Using the spin of an open shell in a 2-RDM bound: 5 electrons in 6 orbitals of KAl⁻ at 4.30 Å

KAl⁻, with its nuclei 4.30 Å apart along z. We keep 5 electrons in 6 delocalized ROHF/def2-SVP orbitals of the doublet, named by their main parts, and freeze the other 28. Filled in the mean field: 1 = s(Al), 2 = σ(K–Al). Half filled: 3 = px(Al). Empty: 4 = σ*(K–Al) − pz(K), 5 = py(Al), 6 = σ*(K–Al) + pz(K).

H = Σ h_pq E_pq + ½ Σ (pq|rs)(E_pq E_rs − δ_qr E_ps), where E_pq = a_p†a_q + b_p†b_q, and a and b annihilate up and down electrons. Our bounds are for this finite model, defined by these rounded integrals, with h_pq = h_qp, (pq|rs) = (qp|rs) = (rs|pq) and all others zero. Repulsion integrals under 2 were replaced by their mean field. All energies are in millihartree.
h11 = −1124, h22 = −526, h33 = −858, h44 = −691, h55 = −885, h66 = −591, h12 = 24, h14 = 11, h16 = 74, h24 = 174, h26 = 10, h46 = −181
(11|11) = 339, (11|22) = 133, (11|33) = 293, (11|44) = 222, (11|55) = 312, (11|66) = 209, (22|22) = 138, (22|33) = 126, (22|44) = 142, (22|55) = 127, (22|66) = 143, (33|33) = 284, (33|44) = 194, (33|55) = 264, (33|66) = 186, (44|44) = 192, (44|55) = 202, (44|66) = 181, (55|55) = 314, (55|66) = 193, (66|66) = 183
(12|12) = 11, (13|13) = 61, (14|14) = 41, (15|15) = 68, (16|16) = 29, (23|23) = 4, (24|24) = 36, (25|25) = 3, (26|26) = 18, (34|34) = 10, (35|35) = 16, (36|36) = 7, (45|45) = 11, (46|46) = 45, (56|56) = 8
(11|12) = −18, (11|14) = 8, (11|16) = −33, (11|24) = −70, (11|26) = −11, (11|46) = 79, (22|12) = 6, (22|14) = −9, (22|16) = −6, (22|26) = 8, (22|46) = −7, (33|12) = −13, (33|14) = 3, (33|16) = −24, (33|24) = −58, (33|26) = −5, (33|46) = 60, (44|12) = −3, (44|14) = −3, (44|16) = −16, (44|24) = −29, (44|26) = −7, (44|46) = 28, (55|12) = −15, (55|14) = 5, (55|16) = −28, (55|24) = −61, (55|26) = −7, (55|46) = 67, (66|12) = 2, (66|14) = −14, (66|16) = −23, (66|24) = −27, (66|26) = 2, (66|46) = 24
(12|14) = −20, (12|16) = −9, (12|24) = 5, (12|26) = 7, (12|46) = −10, (13|23) = −2, (13|36) = −3, (14|16) = 26, (14|24) = −2, (14|26) = −10, (14|46) = 7, (15|25) = −5, (15|56) = −7, (16|24) = 5, (16|46) = −10, (23|34) = −6, (23|36) = −2, (24|26) = −4, (24|46) = −34, (25|45) = −5, (25|56) = −2, (26|46) = −6, (34|36) = 5, (45|56) = 6

How cheaply can we narrow the window on the energy E of the lowest doublet, and how much comes from its spin alone? The variational 2-RDM (two-electron reduced density matrix) lower bound, or bootstrap, is a semidefinite program. Its unknowns are the one- and two-body moments (expectation values), and it minimizes ⟨H⟩ under conditions that the true state meets. The moments that it finds, the minimizer, need not be those of any state. They can be taken real, and averaged over spin rotations and the changes of orbitals' signs that leave H unchanged. For an open shell, averaging over rotations makes the program smaller but the bound weaker. We start with the sum rules ⟨N⟩ = 5, ⟨E_pq N⟩ = 5⟨E_pq⟩ and ⟨S²⟩ = ¾, and with ⟨O†O⟩ ≥ 0 for every O that removes two electrons (the P condition), adds two (Q) or moves one (G). Our plan from the start is to take the state with Sz = S in place of the average over rotations. In the first step we compare that with some cheap conditions, and then we set a target for the gap. At each later step we try further conditions, going on to larger ones, up to a limit, if none gains much. We shortlist them by their results, and from that list keep the cheapest that meets the target, or else the cheapest that gains at least half as much as the best.

For orbital 1, say, α1 = a1†a1, β1 = b1†b1, α1′ = 1 − α1, n1 = E11, m1 = 2 − n1, q1 = n1 − 1, S1 is its spin, and z1 and s1 project on zero and single occupation. A configuration lists the number of electrons in each orbital. The upper bound comes from a truncated configuration-interaction (CI) trial state, here CI in the configurations 221000, 201200, 211100, 021020, 211001, 111101, 021200, 021101, 201101, 111200, 021002 and 001220, at −2427.85. Its main configurations, with their weights rounded down, are 221000 86.4%, 201200 6.2%, 211100 3.0%, 021020 1.8%, 021200 0.44%, 021101 0.43%. We build several such states with the help of full CI, which is affordable here, and pick one with a small error. Full CI also guides the search, by showing how much is left to gain. Numbers are computed in floating point unless they are called proved. Proved bounds are rounded outwards. Unproved energies and gains can be off by 1 in their last digit, as we round them so that they add up. Working uses the printed numbers, an expectation value given without working uses the unrounded moments, and a 0 may be a small number rounded.

Step 1. P, Q and G give −2441.49, which leaves a gap of 13.64. We show a few of the moments, rounded, in units of 10⁻³. We mostly pick ones that differ a lot from the trial state's, or that a test below depends on.
moment | meaning | trial state | minimizer
q3 | excess electrons in px(Al) | 0 | −135
s3 | px(Al) singly occupied | 1000 | 861
z1 | s(Al) empty | 30 | 70
z2 | σ(K–Al) empty | 67 | 86
S1·S3 | spin correlation of s(Al) and px(Al) | 1 | 35
S2·S3 | spin correlation of σ(K–Al) and px(Al) | −23 | −66
E42 | an electron from σ(K–Al) to orbital 4 | −53 | −86
Against the trial state, the minimizer changes the terms of H that move no electrons by +20.0. Among the others, it saves most on moving an electron from σ(K–Al) to orbital 4 (−6.7), then a pair from s(Al) to py(Al) (−6.4), then an electron from σ(K–Al) to orbital 6 (−4.9).

In this step we search separately for inequalities that involve the total spin, and reserve up to two numbered tests for them, even if other kinds of test promise more. To find the other numbered tests, we scan thousands of simple inequalities and equations at the minimizer, and pick a few that it breaks, favouring short ones with a large estimated gain.

(1) Let T = S2 + S6, the spin of σ(K–Al) and orbital 6, and R = S − T. They must couple to spin ½, so T·S = ½(S² + T² − R²) is 0 if T² = 0, and otherwise has these ranges: T² = ¾, −¼ to ¾; T² = 2, −½ to 1. So T² + 3 T·S ≥ 0.
⟨T²⟩ = ⟨¾ s2 + ¾ s6 + 2 S2·S6⟩ = ¾(79) + ¾(29) + 2(−18) = 45
⟨T·R⟩ = ⟨S1·S2 + S2·S3 + S2·S4 + S2·S5 + S1·S6 + S3·S6 + S4·S6 + S5·S6⟩ = −12 + (−66) + (−18) + (−32) + (−1) + 4 + (−6) + (−4) = −135
With T·S = T² + T·R, ⟨T² + 3 T·S⟩ = ⟨4 T² + 3 T·R⟩ = 4(45) + 3(−135) = −225, which is impossible. The trial state gives 46. Mixing in 225/271 ≈ 83% of the trial state would repair it, so alone it can close at most that much of the gap.

(2) While s(Al) holds one electron, the other orbitals have spin 0 or 1, to make ½ in all. Then S1·S = ½(S² + S1² − (S − S1)²) is ¾ or −¼. So S1·S ≤ ¾ s1.
⟨S1·S⟩ = ⟨¾ s1 + S1·S2 + S1·S3 + S1·S4 + S1·S5 + S1·S6⟩ = ¾(11) + (−12) + 35 + 8 + 16 + (−1) ≈ 54
⟨¾ s1 − S1·S⟩ = ¾(11) − 54 ≈ −46, which is impossible. The trial state gives 3.1.

(3) X = β1′ + β3 − α1′ takes integer values, so X(X − 1) ≥ 0.
⟨½X(X − 1)⟩ = ⟨α1′ − α1′β1′ − α1′β3 + β1′β3⟩ = 75 − 70 − 51 + 28 = −18, which is impossible. The trial state gives 2.2.

Erdahl's T1 condition is ⟨O†O + OO†⟩ ≥ 0 for any sum O of products of three annihilators. The three-body terms cancel. T2 is like T1, but for products of a creator followed by two annihilators. T2′ extends T2 by letting each of its two squares add its own single annihilators, on any of the same orbitals, to O. Braces limit O to some orbitals. Three sets in braces give the orbitals for each of O's three factors. Doublet or quartet limits O to that spin.
A condition's cost is its number of Lagrange multipliers: one for an equation or inequality, and r(r + 1)/2 for each spin block with r rows, which makes 2034 for P, Q and G. Its least eigenvalue is that of its matrix at the current minimizer, in the moments' units, with a row for each distinct product of operators. Its gain is the rise in the bound when we add it and solve again.
Instead of averaging over rotations, we can take the member |ψ⟩ of the multiplet with Sz = S. Its up and down moments are then separate unknowns, the sum rules say that N↑ − 3, N↓ − 2 and S₊ = Σ a_p†b_p annihilate it, and each block has one change in Sz instead of one spin.
To search for good orbitals for a type of condition, we estimate the gains of many choices, solve with up to three of the most promising, and list the best. Other candidates may just take the orbitals of a numbered test. In all we solve with 14 conditions, and list 10.
condition | cost | least eigenvalue | gain
(1) alone | 1 | – | 0.40
(2) alone | 1 | – | 2.42
(3) alone | 1 | – | 1.63
(2) for every choice of orbitals | 6 | – | 2.49
T2 on {1}†{1}{3,5} | 13 | −41 | 2.96
(1) for every choice of orbitals | 15 | – | 0.40
T2′ on {1}†{1}{3,5} | 58 | −44 | 3.02
quartet T2 on {1,2,4,6} | 300 | −21 | 2.81
T1 on {1,2,4,5,6} | 875 | −34 | 4.18
P, Q and G for Sz = S | 5772 | – | 6.22
Taking Sz = S gains most in this table, but we put a low cap on the others' cost. Adding all of T1 instead would gain 7.04 at a cost of 2695. As planned, we take Sz = S from now on, and the gap falls to 7.42. We set a target of 3.

Step 2. The unit is now 10⁻⁴.
moment | meaning | trial state | minimizer
m2 | holes in σ(K–Al) | 1727 | 2892
z1 | s(Al) empty | 303 | 432
α3 − β3 | spin density of px(Al) | 9620 | 8606
α4 − β4 | spin density of orbital 4 | 294 | 864
E42 | an electron from σ(K–Al) to orbital 4 | −529 | −639

The negative eigenvalues of the whole T1 matrix, over spin orbitals, add up to −3308 in those units, with most weight on products of the orbitals 145 (14%), 146 (9%), 246 (7%) and 226 (6%). Those of T2 add up to −15099, led by 2†15 (6%), 1†12 (4%), 1†14 (4%) and 2†14 (4%).

(4) In a doublet, the spins of px(Al) and py(Al) are correlated equally along every axis, since 3 S3z S5z − S3·S5 has spin 2, which can't couple ½ to ½.
⟨3 S3z S5z − S3·S5⟩ = ⟨½ α3α5 − ½ β3α5 − ½ α3β5 + a3†b5†b3a5 + ½ β3β5⟩ = ½(147) − ½(80) − ½(116) + (−82) + ½(15) = −99, which is impossible.

(5) W = S1·S2 − S1·S3 vanishes unless s(Al) has an unpaired electron. If only orbital 2 has one too, W ≥ −¾, and if only 3 has, W ≥ −¼. If both have, W is 0 in the quartet and ±½√3 in the doublets. So, rounding down, W ≥ −⅞ s1.
⟨⅞ s1 + S1·S2 − S1·S3⟩ = ⅞(98) + (−114) − 96 ≈ −124, which is impossible. The trial state gives 31. So alone it can close at most 124/155 ≈ 80% of the gap.

Spin-resolved P, Q and G count only the part of O|ψ⟩ whose spin equals its Sz = M ≥ 0. With O′ = [S₊, O] and O″ = [S₊, O′], its squared norm is ⟨O†O⟩ − ⟨O′†O′⟩/(2M + 2) + ⟨O″†O″⟩/(2(2M + 2)(2M + 3)). The quadrupole sum rules say that all two-body operators of spin 2 have zero expectation in a doublet.
We solve with 16 conditions, and list 11.
condition | cost | least eigenvalue | gain
(5) alone | 1 | – | 0.23
(5) for every choice of orbitals | 120 | – | 0.25
quadrupole sum rules | 120 | – | 0.44
T1 on {2,3,4,6} | 620 | −162 | 1.30
spin-resolved Q | 786 | −155 | 0.10
spin-resolved P | 786 | −107 | 0.16
T2 on {1,6}†{1,6}{1,2,4,6} | 1300 | −193 | 2.08
T2′ on {1,2,6}†{1}{2,4,6} | 1350 | −169 | 1.83
T1 on {1,6}{2,4,5}{2,4,5,6} | 1422 | −166 | 1.67
T2 on {1,2,4} | 1422 | −127 | 0.59
spin-resolved G | 3294 | −240 | 0.69
We keep T1 on {2,3,4,6}, and the gap falls to 6.12.

Step 3.
moment | meaning | trial state | minimizer
m2 | holes in σ(K–Al) | 1727 | 2680
q3n5 | excess electrons in px(Al) times electrons in py(Al) | 0 | −527
α3 − β3 | spin density of px(Al) | 9620 | 8746
α4 − β4 | spin density of orbital 4 | 294 | 713
S1·S3 | spin correlation of s(Al) and px(Al) | 9 | 84

The negative eigenvalues of T1 add up to −2531, led by 145 (13%), 146 (9%), 246 (7%) and 135 (7%). Those of T2 add up to −12840, led by 1†12 (4%), 2†15 (4%), 1†14 (4%) and 2†14 (4%).

(6) X = α3 + α5 − β1′ takes integer values, so X(X − 1) ≥ 0.
⟨½X(X − 1)⟩ = ⟨β1′ − β1′α3 − β1′α5 + α3α5⟩ = 479 − 323 − 351 + 126 = −69, which is impossible. The trial state gives 2.5.

(7) The spin of px(Al) can couple to s(Al) only while that holds one electron, and S1·S3 is −¾ in a singlet and ¼ in a triplet. So S1·S3 ≤ ¼ s1.
⟨¼ s1 − S1·S3⟩ = ¼(93) − 84 ≈ −61, which is impossible. The trial state gives 5.2.

We can ask that a few orbitals have a positive reduced density matrix, with only the electron numbers and spins that the other orbitals can complete. Its higher moments are new unknowns, shared with any other condition on those orbitals.
We solve with 18 conditions, and list 12. From a long list like this one we also drop some at random, but never the best of all.
condition | cost | least eigenvalue | gain
(6) alone | 1 | – | 0.03
density matrix of {1,3} | 26 | – | 0.24
(7) for every choice of orbitals | 30 | – | 0.20
(6) for every choice of orbitals | 60 | – | 0.03
quadrupole sum rules | 120 | – | 0.38
T1 on {1,2,4,6} | 620 | −134 | 0.58
spin-resolved P | 786 | −125 | 0.15
spin-resolved Q | 786 | −193 | 0.11
T2 on {1,6}†{1,6}{1,2,4,6} | 1300 | −159 | 1.65
T2 on {1,2,6} | 1422 | −88 | 0.54
T1 on {1,6}{2,4,5}{1,2,4,5} | 1422 | −145 | 0.98
spin-resolved G | 3294 | −258 | 0.51
We keep T2 on {1,6}†{1,6}{1,2,4,6}, and the gap falls to 4.47.

Step 4.
moment | meaning | trial state | minimizer
s3 | px(Al) singly occupied | 10000 | 9637
m1n4 | holes in s(Al) times electrons in orbital 4 | 387 | 1012
α3 − β3 | spin density of px(Al) | 9620 | 8901
α5 − β5 | spin density of py(Al) | 0 | 354
E42 | an electron from σ(K–Al) to orbital 4 | −529 | −715
Against the trial state, the minimizer changes the terms of H that move no electrons by +8.3. Among the others, it saves most on moving an electron from σ(K–Al) to orbital 4 (−2.2), then a pair from s(Al) to py(Al) (−1.8), then an electron from s(Al) to orbital 6 (−1.3).

The negative eigenvalues of T1 add up to −1999, led by 145 (14%), 235 (7%), 246 (6%) and 125 (5%). Those of T2 add up to −9601, led by 2†15 (4%), 2†14 (4%), 2†24 (3%) and 5†16 (3%).

(8) This tests the amplitude for moving an electron from σ(K–Al) to orbital 4 with the T1 operators u = a1a4b5, v = a1b2a5 and w = a1b5a6, writing (u,v) for ⟨u†v + vu†⟩.
(u,u) = ⟨α1α4β5 + α1′α4′β5′⟩ = ⟨α1′ − α1′α4 − α1′β5 + α4β5⟩ = 396 − 280 − 250 + 157 = 23
(v,v) = ⟨α1β2α5 + α1′β2′α5′⟩ = ⟨α5 + α1′β2′ − α1′α5 − β2′α5⟩ = 635 + 260 − 284 − 217 = 394
(w,w) = ⟨α1β5α6 + α1′β5′α6′⟩ = ⟨α1′ − α1′β5 − α1′α6 + β5α6⟩ = 396 − 250 − 131 + 81 = 96
(u,v) = ⟨−a4†b5†b2a5⟩ = −210
(u,w) = ⟨a6†a4α1′ − a6†a4β5⟩ = 58 − (−20) = 78
(v,w) = ⟨a6†b5†b2a5⟩ = −6
For O = 3u + v − w, (O,O) = 9(23) + 394 + 96 + 6(−210) − 6(78) − 2(−6) = −1019, which is impossible. The trial state gives 129.

(9) In a doublet, the spins of σ(K–Al) and orbital 4 are correlated equally along every axis, since 3 S2z S4z − S2·S4 has spin 2, which can't couple ½ to ½.
⟨3 S2z S4z − S2·S4⟩ = ⟨−½ α2′α4 + ½ β2′α4 + ½ α2′β4 + a2†b4†b2a4 − ½ β2′β4⟩ = −½(1055) + ½(1091) + ½(763) + (−71) − ½(778) = −60.5, which is impossible.

We solve with 22 conditions, and list 12.
condition | cost | least eigenvalue | gain
(8) alone | 1 | – | 0.11
(8) with any coefficients | 6 | −97 | 0.12
quadrupole sum rules | 120 | – | 0.27
T1 on {5}{1,2}{1,2,4,6} | 336 | −112 | 0.31
T1 on {1,2,4,6} | 620 | −79 | 0.35
spin-resolved P | 786 | −101 | 0.16
spin-resolved Q | 786 | −168 | 0.07
T2 on {1,2,5} | 1422 | −96 | 0.12
T2′ on {1,2,5} | 1896 | −128 | 0.14
T2 on {1,2,4,5}†{1,2,5}{1,2,5} | 2508 | −132 | 0.22
T1 on {1,2,4,5,6} | 2660 | −131 | 1.13
spin-resolved G | 3294 | −268 | 0.44
We keep T1 on {1,2,4,5,6}, and the gap falls to 3.34.

Step 5.
moment | meaning | trial state | minimizer
q3 | excess electrons in px(Al) | 0 | −314
s3 | px(Al) singly occupied | 10000 | 9679
α3 − β3 | spin density of px(Al) | 9620 | 8950
α5 − β5 | spin density of py(Al) | 0 | 294
E42 | an electron from σ(K–Al) to orbital 4 | −529 | −694

The negative eigenvalues of T1 add up to −288, led by 133 (29%), 135 (23%), 123 (8%) and 134 (8%). Those of T2 add up to −2957, led by 1†14 (4%), 1†12 (4%), 2†24 (3%) and 5†16 (3%).

(10) An orbital that is empty or doubly occupied acts as a spin ½ (Anderson's pseudospin), which adding a pair flips. W = ¼[(n3 − 1)(n6 − 1) + (E36² + E63²)] is a product of the pseudospins of px(Al) and orbital 6. It is ¼ or −¾ if neither is singly occupied, and otherwise 0. So W ≤ ¼(1 − s3).
⟨¼(1 − s3) − W⟩ = ⟨¼ α6 + ¼ β6 + ½ α3β3 − ¼ α3α6 − ¼ β3α6 − ¼ α3β6 − ¼ β3β6 − a6†b6†b3a3⟩ = ¼(173) + ¼(159) + ½(4) − ¼(143) − ¼(50) − ¼(156) − ¼(22) − 6 = −13.75, which is impossible. The trial state gives 0.

We solve with 18 conditions, and list 12.
condition | cost | least eigenvalue | gain
(10) alone | 1 | – | 0.02
(10) for every choice of orbitals | 30 | – | 0.02
quadrupole sum rules | 120 | – | 0.12
density matrix of {1,3,6} | 218 | – | 0.11
T2 on {3}†{2,4,6}{1,2,4,6} | 504 | −44 | 0.04
spin-resolved Q | 786 | −1.6 | 0.00
spin-resolved P | 786 | −37 | 0.09
T1 on {1,3,4,5,6} | 2660 | −57 | 0.06
spin-resolved G | 3294 | −90 | 0.17
T1 on {3,4}{1,2,3,5}{1,2,3,6} | 3578 | −59 | 0.06
T2 on {1,2,4,6}†{1,2,6}{2,4,6} | 7080 | −44 | 0.51
all of T1 | 8610 | −60 | 0.19
We keep T2 on {1,2,4,6}†{1,2,6}{2,4,6}, and the gap falls to 2.83.

That meets the target. All three spin-resolved conditions and the quadrupole sum rules, in place of our additions, would leave 6.17. Leaving out each addition in turn would lose 0.00, 0.00, 0.54 and 0.51. So T2 on {1,6}†{1,6}{1,2,4,6}, the costliest that the target can spare, could now be dropped, which would save 1300 and leave a gap of 2.83. For comparison, P, Q and G for Sz = S would leave 3.91 with all of T1 at a cost of 8610, or 1.69 with all of T2′ at a cost of 109632.

For the conditions that we kept, the Lagrange multipliers write H as a constant plus terms with nonnegative expectation values (a sum-of-squares certificate, too long to print). Rounding them and the trial state, checking in exact arithmetic and rounding the result outwards proves −2430.68 ≤ E ≤ −2427.84.
Evaluating the certificate in the trial state shows where the remaining gap is, rounded so as to add up: 0.54 in P, 0.72 in Q, 0.60 in G, 0.39 in T1 on {1,2,4,5,6} and 0.58 in T2 on {1,2,4,6}†{1,2,6}{2,4,6}. The other conditions have under 0.01 each. Full CI gives −2429.45, so 1.60 of the gap is the trial state's own error.